Bounds on LiHe₂H⁶⁺ (line with spacings R, 3R/2 and R, R = 1.25 bohr) carried over from other molecules

Two electrons move in the continuum around fixed nuclei: He(1), Li, H and He(2) lie on a line in that order, with spacings R, 3R/2 and R, where R = 1.25. In atomic units Ĥ = h₁ + h₂ + 1/r₁₂, with h = −∇²/2 − 2/r_He(1) − 3/r_Li − 1/r_H − 2/r_He(2). Energies omit the nuclear repulsion, 2/1.25 + 6/1.25 + 3/1.875 + 2/3.125 + 6/3.125 + 4/4.375 ≈ 11.474. The point group is C∞v, of whose rotations about the z axis only multiples of 45° are used to sort the states. How well do certified results for other charges and sizes bound the energy E of its lowest singlet and triplet, with no new integral?

Bounds are rounded outwards (lower ones down, upper ones up), with L/κ and its weighted sum rounded down. Percentages come from the printed numbers.

Let another molecule have the certified lower bound L, and fit on some of these centres when enlarged κ times. Scaling gives κT − ΣZ/r + 1/r₁₂ ≥ L/κ with its charges Z, where T is the kinetic energy. From a library of solved molecules of comparable charge and size, a linear program picks some, with weights w that use no more repulsion than Ĥ has (Σw ≤ 1), and leave a share t = 1 − Σwκ ≥ 0 of T. If charges totalling z are missing once w is rounded down, they and tT are bounded like a hydrogenic atom, which costs z²/t for singlets and 5z²/(8t) for triplets. Then E is at least Σ wL/κ less that cost. Each row names a molecule, its charges and the centres that it is put on, and κ is the first two centres' distance here over that in the molecule (rounded up if irrational). The linear program is run with molecules of up to two, three and then four centres, and a run is left out if it closes under a tenth of the remaining gap to the direct upper bound below.

singlets of diatomics | L | κ | Z at He(1) | Z at Li | Z at H | Z at He(2) | L/κ | w
Li₂⁴⁺ (3, 3) on He(1), Li | −11.539 | 1.25/2 = 0.625 | 3 | 3 | 0 | 0 | −18.463 | 0.5
B₂⁸⁺ (5, 5) on He(1), Li | −32.327 | 1.25/1.25 = 1 | 5 | 5 | 0 | 0 | −32.327 | 1/30
B₂⁸⁺ (5, 5) on H, He(2) | −32.327 | 1.25/1.25 = 1 | 0 | 0 | 5 | 5 | −32.327 | 2/15
B₂⁸⁺ (5, 5) on He(1), H | −29.508 | 3.125/2 = 1.5625 | 5 | 0 | 5 | 0 | −18.886 | 1/15
B₂⁸⁺ (5, 5) on Li, He(2) | −29.508 | 3.125/2 = 1.5625 | 0 | 5 | 0 | 5 | −18.886 | 4/15
weighted sum |  | 1 | 2 | 3 | 1 | 2 | −20.9147 | 1

No charge is missing, so E ≥ −20.9147.

singlets of up to four centres | L | κ | Z at He(1) | Z at Li | Z at H | Z at He(2) | L/κ | w
LiH₃⁴⁺ (1, 3, 1, 1) on He(1), Li, H, He(2) | −10.044 | 1.25/1.5 = 5/6 | 1 | 3 | 1 | 1 | −12.053 | 0.1
Li₂H₂⁶⁺ (3, 1, 3, 1) on He(2), H, Li, He(1) | −12.993 | 1.25/1.25 = 1 | 1 | 3 | 1 | 3 | −12.993 | 0.3
Li₃H⁸⁺ (3, 3, 1, 3) on He(1), Li, H, He(2) | −18.068 | 1.25/1 = 1.25 | 3 | 3 | 1 | 3 | −14.455 | 1/15
Li₃He⁹⁺ (3, 3, 2, 3) on He(1), Li, H, He(2) | −19.216 | 1.25/1 = 1.25 | 3 | 3 | 2 | 3 | −15.373 | 4/15
BeLi⁵⁺ (4, 3) on Li, He(1) | −18.705 | 1.25/1.25 = 1 | 3 | 4 | 0 | 0 | −18.705 | 0.2
weighted sum |  | 1 | 2 | 3 | 1 | 2 | −13.9074 | 14/15

No charge is missing, so E ≥ −13.9074. From above, the library's best singlet trial function for this shape, that of LiHeH₂⁵⁺ (2, 3, 1, 1) on He(1), Li, H, He(2), with κ = 1, has T ≤ 7.092, 1/r₁₂ ≤ 1.480 and Σ1/r ≥ 1.936 at He(1), 5.141 at Li, 1.008 at H and 0.616 at He(2), so E ≤ 7.092 + (1.480 − 2·1.936 − 3·5.141 − 1.008 − 2·0.616) ≤ −12.963.

triplets of diatomics | L | κ | Z at He(1) | Z at Li | Z at H | Z at He(2) | L/κ | w
Li₂⁴⁺ (3, 3) on He(1), Li | −11.508 | 1.25/2 = 0.625 | 3 | 3 | 0 | 0 | −18.413 | 0.32
Be₂⁶⁺ (4, 4) on He(1), Li | −20.686 | 1.25/1.5 = 5/6 | 4 | 4 | 0 | 0 | −24.824 | 0.185
Be₂⁶⁺ (4, 4) on H, He(2) | −20.686 | 1.25/1.5 = 5/6 | 0 | 0 | 4 | 4 | −24.824 | 0.175
B₂⁸⁺ (5, 5) on He(1), H | −29.508 | 3.125/2 = 1.5625 | 5 | 0 | 5 | 0 | −18.886 | 0.06
B₂⁸⁺ (5, 5) on Li, He(2) | −29.508 | 3.125/2 = 1.5625 | 0 | 5 | 0 | 5 | −18.886 | 0.26
weighted sum |  | 1 | 2 | 3 | 1 | 2 | −20.8724 | 1

No charge is missing, so E ≥ −20.8724.

triplets of up to four centres | L | κ | Z at He(1) | Z at Li | Z at H | Z at He(2) | L/κ | w
LiH₃⁴⁺ (1, 3, 1, 1) on He(1), Li, H, He(2) | −8.147 | 1.25/1.5 = 5/6 | 1 | 3 | 1 | 1 | −9.777 | 1/6
BH₃⁶⁺ (1, 5, 1, 1) on He(1), Li, H, He(2) | −18.201 | 1.25/1.25 = 1 | 1 | 5 | 1 | 1 | −18.201 | 1/6
Li₃H⁸⁺ (3, 3, 1, 3) on He(1), Li, H, He(2) | −17.065 | 1.25/1 = 1.25 | 3 | 3 | 1 | 3 | −13.652 | 4/9
Li₃He⁹⁺ (3, 3, 2, 3) on He(1), Li, H, He(2) | −18.867 | 1.25/1 = 1.25 | 3 | 3 | 2 | 3 | −15.094 | 1/9
weighted sum |  | 1 | 2 | 3 | 1 | 2 | −12.4077 | 8/9

No charge is missing, so E ≥ −12.4077. From above, the library's best triplet trial function for this shape, that of LiHeH₂⁵⁺ (2, 3, 1, 1) on He(1), Li, H, He(2), with κ = 1, has T ≤ 7.360, 1/r₁₂ ≤ 0.762 and Σ1/r ≥ 2.945 at He(1), 3.879 at Li, 0.884 at H and 0.560 at He(2), so E ≤ 7.360 + (0.762 − 2·2.945 − 3·3.879 − 0.884 − 2·0.560) ≤ −11.409.

Solving this system directly shows the losses. In brackets is each bound's distance from the direct upper bound, relative to the ionization energy (the ion's ground energy, from a separate trial function, less this level's upper bound: −7.315 + 12.970 = 5.655 for ¹Σ⁺, −7.315 + 11.433 = 4.118 for ³Σ⁺):

spin | direct enclosure | direct, without electron repulsion | carried lower bounds | carried upper bound
singlet | [−12.9708169, −12.9707746] | −14.658 (30%) | −20.9147 (140%), −13.9074 (17%) | −12.963 (0.14%)
triplet | [−11.43481, −11.43383] | −12.222 (19%) | −20.8724 (229%), −12.4077 (24%) | −11.409 (0.60%)

The carried bounds alone put the triplet at least 0.5553 above the singlet.